30 free fermions in a polyomino of 13 squares

A · · B
C D E F
G H I J
K L M ·

A to M are unit squares. Spinless fermions fill the lowest 30 levels λₙ of the continuum −∇² in their union, which has hard walls. Bound each level and the total energy. Which level is sin πx sin πy?

Bounds are rounded outwards (lower ones down, upper ones up). Gaps and percentages come from the printed bounds.

With area 13, the Li–Yau bound on the sum is 2π×30²/13 ≥ 434.9. Cutting the region into rectangles, and freeing each side that isn't entirely wall, lowers every level. A rectangle's levels are π² times the sum of (half-waves/length)² along x and y:

piece | size | hard on | levels/π²
A, B | 1×1 | left, right, top | 1 + (1/2)² = 5/4; 1 + (3/2)² = 13/4; too high: 2² + (1/2)² = 17/4
CDEGHIKLM | 3×3 | left, bottom | (1/6)² + (1/6)² = 1/18; (1/6)² + (1/2)² = 5/18; (1/2)² + (1/6)² = 5/18; (1/2)² + (1/2)² = 1/2; (1/6)² + (5/6)² = 13/18; (5/6)² + (1/6)² = 13/18; (1/2)² + (5/6)² = 17/18; (5/6)² + (1/2)² = 17/18; (1/6)² + (7/6)² = 25/18; (5/6)² + (5/6)² = 25/18; (7/6)² + (1/6)² = 25/18; (1/2)² + (7/6)² = 29/18; (7/6)² + (1/2)² = 29/18; (5/6)² + (7/6)² = 37/18; (7/6)² + (5/6)² = 37/18; (1/6)² + (3/2)² = 41/18; (3/2)² + (1/6)² = 41/18; (1/2)² + (3/2)² = 5/2; (3/2)² + (1/2)² = 5/2; (7/6)² + (7/6)² = 49/18; (5/6)² + (3/2)² = 53/18; (3/2)² + (5/6)² = 53/18; too high: (1/6)² + (11/6)² = 61/18
FJ | 1×2 | right, bottom | (1/2)² + (1/4)² = 5/16; (1/2)² + (3/4)² = 13/16; (1/2)² + (5/4)² = 29/16; (3/2)² + (1/4)² = 37/16; (3/2)² + (3/4)² = 45/16; too high: (1/2)² + (7/4)² = 53/16

Hard partitions raise every level:

piece | size | levels/π²
A | 1×1 | 1 + 1 = 2; too high: 1 + 2² = 5
BFJ | 1×3 | 1 + (1/3)² = 10/9; 1 + (2/3)² = 13/9; 1 + 1 = 2; 1 + (4/3)² = 25/9; 1 + (5/3)² = 34/9; 2² + (1/3)² = 37/9; too high: 2² + (2/3)² = 40/9
CDEGHIKLM | 3×3 | (1/3)² + (1/3)² = 2/9; (1/3)² + (2/3)² = 5/9; (2/3)² + (1/3)² = 5/9; (2/3)² + (2/3)² = 8/9; (1/3)² + 1 = 10/9; 1 + (1/3)² = 10/9; (2/3)² + 1 = 13/9; 1 + (2/3)² = 13/9; (1/3)² + (4/3)² = 17/9; (4/3)² + (1/3)² = 17/9; 1 + 1 = 2; (2/3)² + (4/3)² = 20/9; (4/3)² + (2/3)² = 20/9; 1 + (4/3)² = 25/9; (4/3)² + 1 = 25/9; (1/3)² + (5/3)² = 26/9; (5/3)² + (1/3)² = 26/9; (2/3)² + (5/3)² = 29/9; (5/3)² + (2/3)² = 29/9; (4/3)² + (4/3)² = 32/9; 1 + (5/3)² = 34/9; (5/3)² + 1 = 34/9; (1/3)² + 2² = 37/9; 2² + (1/3)² = 37/9; too high: (2/3)² + 2² = 40/9

Crouzeix–Raviart levels μₙ on triangles of diameter at most h give 1/λₙ ≤ 1/μₙ + (0.1893h)² (Liu). This proves λ₃₂ ≥ 39.3, which lets the Lehmann–Goerisch method turn 31 piecewise polynomial Ritz functions into lower bounds. Level by level, there are four lower bounds and two upper ones:

n | ≥ cut | ≥ enclosing 4×4 box | ≥ Liu | ≥ Lehmann | ≤ Ritz | ≤ partitioned
1 | 0.54 | 1.23 | 1.92 | 1.9248 | 1.9249 | 2.20
2 | 2.74 | 3.08 | 3.97 | 3.9898 | 3.9899 | 5.49
3 | 2.74 | 3.08 | 5.23 | 5.2571 | 5.2572 | 5.49
4 | 3.08 | 4.93 | 6.59 | 6.6170 | 6.6171 | 8.78
5 | 4.93 | 6.16 | 8.28 | 8.3257 | 8.3259 | 10.97
6 | 7.12 | 6.16 | 9.79 | 9.8682 | 9.8684 | 10.97
7 | 7.12 | 8.01 | 10.42 | 10.4856 | 10.4858 | 10.97
8 | 8.01 | 8.01 | 11.87 | 11.9457 | 11.9458 | 14.26
9 | 9.32 | 10.48 | 12.51 | 12.5854 | 12.5855 | 14.26
10 | 9.32 | 10.48 | 13.25 | 13.3375 | 13.3376 | 14.26
11 | 12.33 | 11.10 | 15.29 | 15.3885 | 15.3886 | 18.65
12 | 12.33 | 12.33 | 16.41 | 16.5126 | 16.5127 | 18.65
13 | 13.70 | 12.33 | 17.10 | 17.2538 | 17.2539 | 19.74
14 | 13.70 | 15.42 | 18.40 | 18.5703 | 18.5704 | 19.74
15 | 13.70 | 15.42 | 19.60 | 19.7392 | 19.7393 | 19.74
16 | 15.90 | 16.03 | 20.36 | 20.5632 | 20.5634 | 21.94
17 | 15.90 | 16.03 | 21.00 | 21.1927 | 21.1928 | 21.94
18 | 17.88 | 17.88 | 23.38 | 23.6532 | 23.6535 | 27.42
19 | 20.28 | 17.88 | 24.15 | 24.4137 | 24.4139 | 27.42
20 | 20.28 | 19.73 | 25.07 | 25.3084 | 25.3087 | 27.42
21 | 22.48 | 20.97 | 25.94 | 26.2010 | 26.2014 | 28.52
22 | 22.48 | 20.97 | 27.62 | 27.9979 | 27.9982 | 28.52
23 | 22.82 | 22.82 | 28.86 | 29.2551 | 29.2556 | 31.81
24 | 24.67 | 22.82 | 29.46 | 29.8367 | 29.8374 | 31.81
25 | 24.67 | 24.67 | 31.13 | 31.5183 | 31.5194 | 35.10
26 | 26.86 | 24.67 | 31.71 | 32.1958 | 32.1966 | 37.29
27 | 27.75 | 25.29 | 33.04 | 33.4919 | 33.4937 | 37.29
28 | 29.06 | 25.29 | 33.61 | 34.0724 | 34.0747 | 37.29
29 | 29.06 | 27.75 | 35.45 | 35.9777 | 35.9830 | 40.58
30 | 32.07 | 27.75 | 37.05 | 37.6576 | 37.6705 | 40.58

Below, bracketing sums the cut and partitioned columns, and the finer Liu row and the last row sum theirs. The other rows are separate runs. Rows with a polynomial degree use Lehmann–Goerisch and Ritz, on meshes that are plain or graded towards the re-entrant corners. Liu's totals are compared with the last upper bound.

method | size | total ≥ | total ≤ | gap/upper | time
bracketing | 4 and 3 pieces | 472 | 670 | 30% | –
Liu, h = 0.35 | 588 edges | 517.4 | – | 15% | 0.1 s
Liu, h = 0.088 | 9840 edges | 598.4 | – | 1.1% | 2.6 s
degree 2 | 173 functions | no bound, as Ritz value 31 is 41.44 | 640.0 | – | 20 ms
degree 3 | 415 functions | 581 | 608 | 4.4% | 70 ms
degree 3, graded | 721 functions | 587 | 607 | 3.3% | 0.1 s
degree 5, graded | 2951 functions | 605.136 | 605.166 | 0.0050% | 0.4 s

The function sin πx sin πy vanishes on every grid line, so 2π² = 19.739… is an exact level. Only the enclosure of λ₁₅ contains it, so it is that level, and simple. It has 13 nodal domains, where Courant's theorem allows 15.